Is there a gap in a chain of 3 species with biased exchange?

Each site of an infinite chain has the states |0⟩, |1⟩, |2⟩, and H = Σhᵢ, where hᵢ acts on 2 consecutive sites as P₁ + 3P₂ + (1/2)P₃, with orthogonal projectors on
P₁: 3|01⟩ − |10⟩
P₂: 2|02⟩ − |20⟩
P₃: the span of |11⟩, |22⟩
Bound Δ, the infimum of the positive spectrum over all finite defects and domain walls between zero-energy states.

All bounds are rounded outwards (lower ones down, upper ones up). The percentage width comes from the printed bounds.

The moves conserve the counts N(1) and N(2). Up to period 3, the repeating patterns on which no term acts are 0 and 12.

Upper bounds. H maps a finite defect in such patterns only to other shapes and positions of it, and any positive level among these is at least Δ (z is the Bloch phase per step, tried at ±1). A search of hundreds of defects for low levels gave these examples:
- …000 2 000… only hops, in steps of 1. On it 5H = 15 − 6z − 6z⁻¹. At z = 1 this is 3/5.
- …1212 0 1212… and …2121 0 2121… form a closed class, which travels in steps of 2. On it 10H = [[15,−12−3z⁻¹], [−12−3z,25]]. At z = 1 the lowest level is (4 − √10)/2 ≤ 0.4189.
- …000 1 000… only hops, in steps of 1. On it 10H = 10 − 3z − 3z⁻¹. At z = 1 this is 2/5.
- …1212 2 000… reaches more than 1000 shapes. Keeping 3, 10, 40, 200, 1000 of them, always adding the narrowest neighbour (widths up to 3, 5, 7, 9, 11), and minimizing ⟨H²⟩/⟨H⟩, which ignores zero modes, gives Δ ≤ 0.992, 0.511, 0.359, 0.3441, 0.34242.

On 3 sites, h₁+h₂ splits the strings on which it acts into connected classes:
001 010 100: [[9,−3,0], [−3,10,−3], [0,−3,1]]/10, eigenvalues 0, 7/10, 13/10
002 020 200: [[12,−6,0], [−6,15,−6], [0,−6,3]]/5, eigenvalues 0, 9/5, 21/5
011 101 110: [[14,−3,0], [−3,10,−3], [0,−3,6]]/10, characteristic polynomial (x − 1)(50x² − 100x + 33), eigenvalues (10 − √34)/10, 1, (10 + √34)/10
012 102 120: [[9,−3,0], [−3,25,−12], [0,−12,6]]/10, characteristic polynomial x(25x² − 100x + 69), eigenvalues 0, (10 − √31)/5, (10 + √31)/5
021 201 210: [[24,−12,0], [−12,15,−3], [0,−3,1]]/10, characteristic polynomial x(50x² − 200x + 123), eigenvalues 0, (20 − √154)/10, (20 + √154)/10
022 202 220: [[29,−12,0], [−12,30,−12], [0,−12,11]]/10, characteristic polynomial 100x³ − 700x² + 1231x − 381, eigenvalues 0.392, 2.21, 4.40
111 (and 1 more with this spectrum): 1
112 (and 3 more with this spectrum): 1/2

A short certificate, checked exactly, is M = {h₁,h₂} + ΣᵢΣ_P aᵢ(P) g(P) Pᵢ ≥ 0, where h = Σg(P) P:
projector | g | a₁, a₂ | g − Σa
P₁ | 1 | 0.18, 0.52 | 0.3
P₂ | 3 | 1.05, 1.65 | 0.3
P₃ | 1/2 | 0.19, 0.01 | 0.3
The anticommutators have total weight 1 at distance 1, as in H², and farther terms commute and have products ≥ 0. So the translates of M add up to at most H² − 0.3H, and Δ ≥ 0.3. On each class of connected states on which a term acts, M is
001 010 100: [[234,−213,45], [−213,197,−42], [45,−42,9]]/500, eigenvalues 0, 0.00374, 0.876
002 020 200: [[396,−486,144], [−486,639,−198], [144,−198,63]]/100, eigenvalues 0, 0.205, 10.8
011 101 110: [[1067,−474,90], [−474,666,−336], [90,−336,247]]/1000, eigenvalues 0.0312, 0.508, 1.44
012 102 120: [[81,−387,180], [−387,2229,−1050], [180,−1050,495]]/500, eigenvalues 0, 0.0282, 5.58
021 201 210: [[1260,−1170,180], [−1170,1089,−168], [180,−168,26]]/500, eigenvalues 0, 0.00311, 4.75
022 202 220: [[985,−948,288], [−948,1494,−660], [288,−660,337]]/200, eigenvalues 0.00265, 1.81, 12.3
111 (and 1 more with this spectrum): 3/5
112 (and 1 more with this spectrum): 19/200
122 (and 1 more with this spectrum): 1/200

Lower bounds. Let εₘ be the least nonzero level of m consecutive terms with open ends. Terms more than 1 apart commute, so their products are ≥ 0, and ‖h‖ ≤ 3. Squaring the block and adding its translates, as Knabe did, then gives Δ ≥ (mεₘ − 3)/(m − 1), which no length below makes positive. Gosset and Mozgunov's weights j(m + 1 − j) on the terms give (ε₇ − 1/4) at m = 7. More flexibly, a semidefinite program makes Σᵢⱼhᵢhⱼ/(m − |i − j|) − γΣhᵢ/m + Y⊗1 − 1⊗Y ≥ 0 on the block, where Y acts on the excited states of m − 1 terms, within each class of strings that they connect. Over all translates Y cancels and only distant products are missing, so H² ≥ γH and Δ ≥ γ.
m | largest matrix | εₘ ≥ | in the class of | Gosset–Mozgunov | unknowns in Y | γ | seconds
2 | 3 | 0.3919 | 022 | none | 4 | 0.314 | 0.03
3 | 6 | 0.3598 | 0022 | none | 30 | 0.34210 | 0.07
4 | 10 | 0.3487 | 00022 | none | 170 | 0.34210 | 0.2
5 | 20 | 0.3447 | 000022 | none | 900 | 0.34210 | 0.7
6 | 35 | 0.3431 | 0000022 | 0.0224 | – | not run | 0.2
7 | 70 | 0.3425 | 00000022 | 0.0925 | – | not run | 0.4

What mattered at m = 5. Each version of that inequality is limited by a worst block state (uncertified), whose products at distance 0, 1, … add up to about the best γ, in units of its energy. With Y = 0 it has 56, 22, 13, 7, 2% of its energy on successive terms, whereas Y forces equal shares.
version | % of its energy in the leading parts of h | products by distance | γ
Y = 0 | P₃: 66, P₂: 34 | 1.357, −1.173, 0.0003, ≈0, ≈0 | 0.183
no products beyond distance 1 | P₃: 88, P₂: 12 | 0.804, −0.462 | 0.34210
full | P₃: 88, P₂: 12 | 0.804, −0.462, ≈0, ≈0, ≈0 | 0.34210

So 0.34210 ≤ Δ ≤ 0.34242, a width of 0.093% of the upper bound.